A trapped atom with Weyl spin–orbit coupling

A spin-½ particle in three continuum dimensions has H = ½p² + ½r² + ½σ·p, with Pauli matrices σ and ħ = m = 1. Enclose E, the third level of total angular momentum J = 3/2.

Bounds, including intermediate ones, are rounded outwards (lower ones down, upper ones up). Relative gaps and percentages come from the printed numbers.

The oscillator states (n, ℓ) in this sector have ℓ = 1 or 2, and energy 2n + ℓ + 3/2. The term in σ·p joins (n, 1) to (n, 2), with the squared element 0.25(n + 5/2), and (n, 2) to (n + 1, 1), with 0.25(n + 1). The sector is a chain with energies aᵢ and bonds bᵢ from i to i + 1:
i | n, ℓ | aᵢ | bᵢ²
0 | 0, 1 | 2.5 | 0.625
1 | 0, 2 | 3.5 | 0.25
2 | 1, 1 | 4.5 | 0.875
3 | 1, 2 | 5.5 | 0.5
4 | 2, 1 | 6.5 | 1.125
5 | 2, 2 | 7.5 | 0.75
6 | 3, 1 | 8.5 | 1.375
7 | 3, 2 | 9.5 | 1
8 | 4, 1 | 10.5 | 1.625
9 | 4, 2 | 11.5 | 1.25

Cutting the chain gives upper bounds. For lower bounds, Cauchy–Schwarz trades each bond b of the tail for shifts −w and −b²/w of its two sites. If the tail then stays above ε, there are at most as many levels below ε as negative pivots dᵢ = aᵢ − ε − bᵢ²/dᵢ₊₁.

Keep 4 sites, with w alternating between 0.27 and 0.38 from b₃ on. Site 4 becomes 6.5 − 0.38 − 0.5/0.27 ≥ 4.268, and site 5 becomes 7.5 − 0.27 − 1.125/0.38 ≥ 4.269. Every two sites these rise by 1.1 and 1.3. At ε = 4.248:
  d₃ = 1.252 − 0.27 ≈ 0.982
  d₂ = 0.252 − 0.875/0.982 ≈ −0.63904
  d₁ = −0.748 + 0.25/0.63904 ≈ −0.35679
  d₀ = −1.748 + 0.625/0.35679 ≈ 0.0037
With two negative pivots, E ≥ 4.248. The plain cut at ε = 4.308 has
  d₃ = 1.192
  d₂ = 0.192 − 0.875/1.192 ≈ −0.54206
  d₁ = −0.808 + 0.25/0.54206 ≈ −0.3468
  d₀ = −1.808 + 0.625/0.3468 ≈ −0.0058
With three negative pivots, E ≤ 4.308.

Keep 8 sites, with w alternating between 0.17 and 0.23 from b₇ on. Site 8 becomes 10.5 − 0.23 − 1/0.17 ≥ 4.3876470, and site 9 becomes 11.5 − 0.17 − 1.625/0.23 ≥ 4.2647826. Every two sites these rise by 0.53 and 0.91. At ε = 4.2493745:
  d₇ = 5.2506255 − 0.17 ≈ 5.0806255
  d₆ = 4.2506255 − 1.375/5.0806255 ≈ 3.97998953205
  d₅ = 3.2506255 − 0.75/3.97998953205 ≈ 3.062182793314
  d₄ = 2.2506255 − 1.125/3.062182793314 ≈ 1.883240508334
  d₃ = 1.2506255 − 0.5/1.883240508334 ≈ 0.985125688485
  d₂ = 0.2506255 − 0.875/0.985125688485 ≈ −0.63758603506
  d₁ = −0.7493745 + 0.25/0.63758603506 ≈ −0.35727055441
  d₀ = −1.7493745 + 0.625/0.35727055441 ≈ 0.0000000070
With two negative pivots, E ≥ 4.2493745. The plain cut at ε = 4.2493761 has
  d₇ = 5.2506239
  d₆ = 4.2506239 − 1.375/5.250624 ≈ 3.9887503
  d₅ = 3.2506239 − 0.75/3.9887503 ≈ 3.06259508
  d₄ = 2.2506239 − 1.125/3.06259508 ≈ 1.883288366
  d₃ = 1.2506239 − 0.5/1.883288366 ≈ 0.985130835
  d₂ = 0.2506239 − 0.875/0.985130835 ≈ −0.637582995
  d₁ = −0.7493761 + 0.25/0.637582995 ≈ −0.357270285
  d₀ = −1.7493761 + 0.625/0.357270285 ≈ −0.00000027
With three negative pivots, E ≤ 4.2493761.

In exact arithmetic, with gaps relative to the oscillator energy 1:
sites | first w | lower | upper | relative gap | seconds
3 | 0.98 | 4.21 | 4.76 | 0.55 | 0.04
4 | 0.27 | 4.248 | 4.308 | 0.060 | 0.04
5 | 0.37 | 4.2492 | 4.2592 | 0.010 | 0.03
6 | 0.19 | 4.24936 | 4.25005 | 6.9e-4 | 0.03
8 | 0.17 | 4.2493745 | 4.2493761 | 1.6e-6 | 0.03
10 | 0.16 | 4.2493745382 | 4.2493745397 | 1.5e-9 | 0.04

The eigenstate's weights on sites 0 to 7 are about 0.0830, 0.4062, 0.2498, 0.2252, 0.0318, 0.0038, 1.8e-4 and 9.6e-6 (uncertified). Second-order perturbation theory from site 2 gives 4.5 + 0.25/1 − 0.875/1 ≈ 3.875, which is below the best lower bound by 37% of 1.

The lowest level at four values of J:
J | without σ·p | lower | upper
1/2 | 1.5 | 1.18635 | 1.18636
3/2 | 2.5 | 2.03688 | 2.03689
5/2 | 3.5 | 2.90905 | 2.90906
7/2 | 4.5 | 3.79548 | 3.79549
Of these, J = 1/2 is the lowest.